The best shape of cluster for the ionic Hubbard model on the sawtooth chain at n = 1

Spin-½ electrons move on an infinite one-dimensional lattice with sites A and B in each cell. Each cell's bonds, with the far end's cell offset in brackets, are of two types:
  α (base): A–A(1), with t = 1
  β (teeth): A–B, B–A(1), with t = 1.5
Coordination numbers are 4 for A, and 2 for B.

  H = −Σ_bonds t T_ij + Σ_sites [U d_i + ε n_i],

with T_ij = Σ_σ (c†_iσ c_jσ + h.c.), n_i = n_i↑ + n_i↓ and d_i = n_i↑ n_i↓. Here U = 1; ε = −2 on A; ε = 2 on B. There is n = 1 electron per site, and e is the ground-state energy per site.

Which of these clusters of five sites gives the highest lower bound on e? Sites are named by position, so B1 is site B of cell 1.
  (a) A0 A1 A2 A3 B3
  (b) B0 A1 A2 A3 B3
  (c) A0 B0 A1 A2 A3
  (d) A0 A1 B1 A2 A3
  (e) A0 B0 A1 A2 B2
  (f) A0 A1 B1 A2 B2
  (g) B0 A1 B1 A2 B2
  (h) A0 B0 A1 B1 A2

Bounds are rounded outwards (lower ones down, upper ones up). Gaps come from the printed numbers.

Averaging a ground state over the lattice's symmetries keeps its energy and gives equivalent terms equal means. So if a cluster operator h has the same total coefficient, for each type of term, as one cell of H − μ Σ n_i, then 2e − 2μ = ⟨h⟩, which is at least the lowest level λ of h over all sectors of particle number and Sᶻ. Each bound has its own best μ, and a cluster's means refer to a mixture of the lowest states of h with the right density. A cell has one α bond and two β bonds, so with the sites numbered as listed, equal weights are:
cluster | bonds | shape | weight of a bond (α, β) | of a site (A, B)
(a) | α 12 23 34, β 45 | path | 1/3, 2 | 1/4, 1
(b) | α 23 34, β 12 45 | path | 1/2, 1 | 1/3, 1/2
(c) | α 13 34 45, β 12 23 | triangle, two dangling sites | 1/3, 1 | 1/4, 1
(d) | α 12 24 45, β 23 34 | triangle, two dangling sites | 1/3, 1 | 1/4, 1
(e) | α 13 34, β 12 23 45 | triangle, two dangling sites | 1/2, 2/3 | 1/3, 1/2
(f) | α 12 24, β 23 34 45 | triangle, two dangling sites | 1/2, 2/3 | 1/3, 1/2
(g) | α 24, β 12 23 34 45 | triangle, two dangling sites | 1, 1/2 | 1/2, 1/3
(h) | α 13 35, β 12 23 34 45 | two triangles | 1/2, 1/2 | 1/3, 1/2

Upper bounds come from trial states. Uncorrelated sites, filled at random so as to minimize just the on-site terms, have energy −1.5. A Hartree–Fock state with no appreciable local spins and about equal densities on equivalent sites gives e ≤ −2.4088. Matrix-product states of bond dimension 16 and 40 give e ≤ −2.4108 and −2.4111. A gap is the distance from a lower bound to −2.4111, relative to the energy −1.5 + 2.4111 = 0.9111 gained over the uncorrelated sites.

Each bound is at its best μ. N lists the particle numbers in one optimal mixture, with uncertified probabilities.
cluster | equal weights | optimized weights | gap | N | seconds
(a) | −3.7059 | −3.3983 | 108% | 3 (0.010), 4 (0.051), 5 (0.063), 6 (0.370), 7 (0.419), 8 (0.084), others (0.003) | 0.3
(b) | −3.4160 | −3.3963 | 108% | 4 (0.06), 5 (0.42), 6 (0.52) | 0.2
(c) | −2.8410 | −2.5653 | 17% | 3 (0.005), 4 (0.010), 5 (0.036), 6 (0.201), 7 (0.579), 8 (0.169) | 0.3
(d) | −2.8518 | −2.5653 | 17% | 4 (0.020), 5 (0.096), 6 (0.245), 7 (0.283), 8 (0.353), others (0.003) | 0.2
(e) | −2.8483 | −2.5653 | 17% | 3 (0.010), 4 (0.038), 5 (0.307), 6 (0.619), 7 (0.023), others (0.003) | 0.3
(f) | −2.7861 | −2.5614 | 16% | 4 (0.03), 5 (0.32), 6 (0.65) | 0.4
(g) | −2.5468 | −2.4691 | 6.4% | 4 (0.63), 5 (0.37) | 0.2
(h) | −2.5184 | −2.4693 | 6.4% | 5 (0.37), 6 (0.63) | 0.2

Cluster (g) is best after optimization, while with equal weights (h) is best. More bonds do not settle it: (h) has 6, against 5 in (g). Reweighting helps (a) most, by 0.3076.

The weights of (a), at μ = 0.63, round to
  h = −T_34 − 3 T_45 + d_4 + d_5 − 0.13 n_3 − 2.5 n_4 + 1.37 n_5.
With 0, 1, 2, … electrons the lowest levels are about 0.00, −4.32, −8.063, −8.063, −8.063, −8.063, −8.063, −8.060, −8.053, −4.58, −0.52. The proved minimum gives e ≥ [−8.0633 + 0.63 × 2]/2 ≥ −3.4017. A separate certificate, not shown, has less rounded coefficients, and its own minimum over all particle numbers gives −3.3983.

For (g), at μ = 2.24, h is the sum over rows of the coefficient times the average of the operators.
operators | equal share | mean at equal shares (uncertified) | optimized coefficient, rounded
T_ij on β bonds, total −3:
  T_12, T_45 | 1/2 | 1.31 | −0.93
  T_23, T_34 | 1/2 | 0.80 | −2.07
d_i on B, total 1:
  d_1, d_5 | 2/3 | 0.04 | −0.03
  d_3 | 1/3 | 0.02 | 1.03
n_i on B, total −0.24:
  n_1, n_5 | 2/3 | 0.48 | 0.04
  n_3 | 1/3 | 0.34 | −0.28
The terms that leave no choice add −T_24 + (d_2 + d_4)/2 − 4.24(n_2 + n_4)/2.
The levels are about 0.00, −3.79, −7.39, −8.49, −9.419, −9.417, −9.411, −9.17, −8.93, −8.28, −6.96. The proved minimum gives e ≥ [−9.4189 + 2.24 × 2]/2 ≥ −2.4695. A separate certificate with less rounded coefficients gives −2.4691. Equal weights let ⟨T_12⟩ exceed ⟨T_23⟩ by 0.51, and the optimum brings both to about 1.02.

The gap 0.0580 of (g) splits among the terms of H by the difference of their uncertified means:
term | coefficient per site | mean in the bound | in the best trial state | part of the gap
T_ij on α bonds | −0.5 | 0.0341 | −0.0642 | 0.049
T_ij on β bonds | −1.5 | 1.0225 | 0.9690 | 0.080
d_i on A | 0.5 | 0.6592 | 0.6963 | 0.019
d_i on B | 0.5 | 0.0265 | 0.0221 | −0.002
n_i on A | −1 | 1.6306 | 1.6745 | −0.044
n_i on B | 1 | 0.3695 | 0.3256 | −0.044

Two shapes can share H, each adding its own λ. Pairing (g) with (h) gives −2.4690, and pairing it with (a), (b), (c), (d), (e) or (f) gains nothing at this precision.

Result: −2.4690 ≤ e ≤ −2.4111, a gap of 6.4%. The lower bound comes from pairing (g) with (h), by a separate certificate that is not shown.

With U tripled, the optimized bounds become (a) −2.8590, (b) −2.8565, (c) −1.9604, (d) −1.9604, (e) −1.9604, (f) −1.9439, (g) −1.8554 and (h) −1.8567, so the lead is unchanged.